The magnetization curve of the spin-½ XXZ comb

Each cell n ∈ ℤ has spins aₙ and bₙ of length ½ (ħ = 1), and

H = H₀ − h Sᶻ_total, with H₀ = Σₙ [aˣₙaˣₙ₊₁ + aʸₙaʸₙ₊₁ + 0.5 (aᶻₙaᶻₙ₊₁ + aˣₙbˣₙ + aʸₙbʸₙ) + 0.25 aᶻₙbᶻₙ].

Bound M, the ground state's Sᶻ per cell, for h ≥ 0.

Bounds on energies, M and h are rounded outwards (lower ones down, upper ones up). Widths come from the printed bounds.

Let e(h) be the ground-state energy per cell. At h = 1.2, the translates of

K = 0.5 (aˣ₁aˣ₂ + aʸ₁aʸ₂) + 0.5 (aˣ₂aˣ₃ + aʸ₂aʸ₃) + 0.15 aᶻ₁aᶻ₂ + 0.35 aᶻ₂aᶻ₃ + 0.25 (aˣ₁bˣ₁ + aʸ₁bʸ₁) + 0.25 (aˣ₂bˣ₂ + aʸ₂bʸ₂) + 0.25 aᶻ₁bᶻ₁ − 0.3 aᶻ₁ − 0.65 aᶻ₂ − 0.25 aᶻ₃ − 0.65 bᶻ₁ − 0.55 bᶻ₂

add up to H. The lowest sectors of K begin at −0.515 for total Sᶻ = −½ (10 states), −1.046 for ½ (10), −1.170 for 3/2 (5) and −1.0125 for 5/2 (1). So e(1.2) ≥ −1.170.

Below, L ≤ e comes in the same way from clusters of up to nine spins, with the best added operator that cancels between translates. These are separate certificates, which are not printed, and L(1.2) = −1.116 improves on the bound from K. A matrix-product state with ⟨H₀⟩ ≤ ε and magnetization m (both rounded safely) gives e ≤ U = ε − hm, rounded up. Reversing all spins shows that M ≥ 0 for h > 0. A ground state at h is a trial state at h′, so (h′ − h)M ≤ U(h) − L(h′), and the best h′ on each side gives the last column. A cluster certificate proves M = 1 for h > 1.666.

h | ε | m | U | L | proved M
0 | −0.4988 | 0 | −0.4988 | −0.5077 | within ±0.24
0.2 | −0.466 | 0.3369 | −0.5333 | −0.545 | 0.12 to 0.51
0.4 | −0.4237 | 0.487 | −0.6185 | −0.635 | 0.36 to 0.61
0.6 | −0.3906 | 0.5542 | −0.7231 | −0.74401 | 0.44 to 0.66
0.8 | −0.3541 | 0.6064 | −0.8392 | −0.864 | 0.51 to 0.70
1 | −0.3081 | 0.6574 | −0.9655 | −0.984 | 0.55 to 0.76
1.2 | −0.2467 | 0.7132 | −1.1025 | −1.116 | 0.59 to 0.81
1.4 | −0.1579 | 0.7812 | −1.2515 | −1.266 | 0.67 to 0.88
1.6 | 0.0033 | 0.8879 | −1.4173 | −1.4257 | 0.75 to 0.98
1.8 | 0.1875 | 1 | −1.6125 | −1.6125 | 1

The trial magnetization rises at every step of this grid until it saturates.

At h = 0.8, the rows 0.4 and 1.2 give (−0.635 + 0.8392)/0.4 ≤ M ≤ (−0.8392 + 1.116)/0.4. That interval depends on the cluster (a run of sites in the order a₁, b₁, a₂, …) as follows.

best of up to three clusters of each length, by the sum of both L | L(0.4) | L(1.2) | M(0.8) | width, as a part of saturation | time
a₁b₁a₂ | −0.859 | −1.249 | 0 to 1 | 100% | 0.05 s
a₁…b₂ | −0.846 | −1.246 | 0 to 1 | 100% | 0.08 s
a₁…a₃ | −0.664 | −1.17 | 0.43 to 0.83 | 40% | 0.1 s
a₁…b₃ | −0.658 | −1.168 | 0.45 to 0.83 | 38% | 0.2 s
a₁…a₄ | −0.656 | −1.13 | 0.45 to 0.73 | 28% | 0.3 s
a₁…b₄ | −0.655 | −1.129 | 0.46 to 0.73 | 27% | 0.7 s
first table (up to 9 spins) | −0.635 | −1.116 | 0.51 to 0.70 | 19% | 5 s

The rounded table can't prove an exactly flat plateau, but it limits how wide one can be. A state of magnetization M has ⟨H₀⟩ ≥ L + hM for every row of the first table. To be a ground state it must lie at or below every trial energy, which is possible only between the fields listed here for chosen values of M.

M | ⟨H₀⟩ ≥ | lowest h | highest h
0 | −0.5077 | 0 | (−0.466 + 0.5077)/0.3369 ≤ 0.13
1/2 | −0.435 | (−0.435 + 0.466)/(0.5 − 0.3369) ≥ 0.19 | (−0.3541 + 0.435)/(0.6064 − 0.5) ≤ 0.77